Vibrational levels v = 0 to 6 of ¹³C³²S

The ¹Σ⁺ state of ¹³C³²S, not rotating, is modelled in cm⁻¹ on the whole line by

H = −6.583 d²/dx² + V, V = 58600y² + 1000y³ + 2000y⁴ + 1000y⁶, y = 1 − e⁻ˣ < 1.

Here x = 1.9(r − 1.544) for a bond length r in Å, and the reduced mass 9.2438 u gives the kinetic coefficient K = 6.583. V was fitted to CCSD(T)/def2-TZVPP energies from 1.34 to 1.83 Å (rms error 6 cm⁻¹ about its unrounded minimum) and made to keep a single well outside that range; the rounded numbers define H.

Enclose the eigenvalues E₀ < … < E₆. Could a single Morse curve have these 7 levels? All claims are about this model, not about experiment.

Bounds, including derived ones and any figure marked "at least", are rounded outwards (lower ones down, upper ones up). Unless stated otherwise, widths and differences come from the printed numbers.

A lower bound on E₆ from a trial function needs one on E₇ first. The Morse curve M = 58900(y + 0.0008)² − 20 lies under V, since V − M ≈ 19.96 − 94.24y − 300y² + 1000y³ + 2000y⁴ + 1000y⁶ is never negative for y ≤ 1 (Sturm's theorem). Its levels, 1246.37(v + ½) − 6.583(v + ½)² − 20, are lower bounds by the min–max principle: E₀ ≥ 601.5, E₁ ≥ 1834.7, E₂ ≥ 3054.7, E₃ ≥ 4261.6, E₄ ≥ 5455.3, E₅ ≥ 6635.8, E₆ ≥ 7803.2 and E₇ ≥ 8957.4.

As trial functions take φ_v = exp(−(94.16 − v)x − 94.6e⁻ˣ) L_v^(188.32 − 2v)(189.2e⁻ˣ), with L a Laguerre polynomial. They are the eigenfunctions of a Morse curve close to 58912(y + 0.000634)², and their mean energies ε and variances σ² are rational. Kato's inequalities, ε − σ²/(β − ε) ≤ E_v ≤ ε + σ²/(ε − α) for E_(v−1) ≤ α < ε < β ≤ E_(v+1), pass each level's best bound so far to its neighbour. Going down, the first step is 7817.6896 − 145.76/(8957.4 − 7817.6896) for E₆. Going up from E₀ ≤ 619.668, the first step is 1849.6969 + 51.60/1230.0289 for E₁.

v | ε | σ² | lower | upper
0 | 619.6672 | 23.03 | 619.648 | 619.668
1 | 1849.6969 | 51.60 | 1849.654 | 1849.739
2 | 3067.5755 | 56.50 | 3067.528 | 3067.622
3 | 4273.3090 | 49.99 | 4273.267 | 4273.351
4 | 5466.9026 | 48.45 | 5466.861 | 5466.944
5 | 6648.3614 | 72.29 | 6648.299 | 6648.423
6 | 7817.6896 | 145.76 | 7817.561 | 7817.815

Lehmann's method uses all functions at once: if (H − λ)(H − 8957.4) is negative on a j-dimensional space, at least j levels lie between λ and 8957.4, and as at most 7 lie below that, E_(7−j) > λ. Take exp(−(88.16 + k)x − 94.6e⁻ˣ) for k = 0, …, N − 1, which span φ₀ to φ₆ at N = 7. With Ritz values from above, the widths for some of the levels, in parts per million of the fundamental (1230 cm⁻¹), are as follows. The first row is the table above, and the others are taken before rounding. Only the first row's time includes optimizing the exponents.

functions | E₀ | E₁ | E₃ | E₄ | E₅ | E₆ | time
one each | 16 | 69 | 68 | 67 | 100 | 210 | 800 ms
N = 7 | <0.001 | 0.0011 | 0.26 | 8.1 | 18 | 82 | 7 ms
N = 11 | <0.001 | <0.001 | <0.001 | <0.001 | <0.001 | 1.2 | 9 ms
N = 15 | <0.001 | <0.001 | <0.001 | <0.001 | <0.001 | <0.001 | 20 ms

For v = 2 and 3, ε is provably below E_v (by up to 0.0035), so the mean alone would have been a false upper bound. The best of these enclosures for ¹³C³²S, rounded outwards, are:

v | E_v | E_v − 2E_(v−1) + E_(v−2)
0 | [619.6499, 619.6500] | –
1 | [1849.6911, 1849.6912] | –
2 | [3067.5773, 3067.5774] | [−12.1552, −12.1548]
3 | [4273.3125, 4273.3126] | [−12.1512, −12.1508]
4 | [5466.9002, 5466.9003] | [−12.1477, −12.1473]
5 | [6648.3434, 6648.3435] | [−12.1447, −12.1443]
6 | [7817.6444, 7817.6445] | [−12.1424, −12.1420]

A Morse spectrum has equal second differences, so these levels are not one. Extrapolating it from the lowest three gives 15E₂ − 24E₁ + 10E₀ for v = 6. That lies in [7817.5697, 7817.5746], and is too low by at least 0.069 cm⁻¹.

Gaps and ratios use the printed bounds unless stated. Intermediate decimals and uncertified values are each rounded from full precision.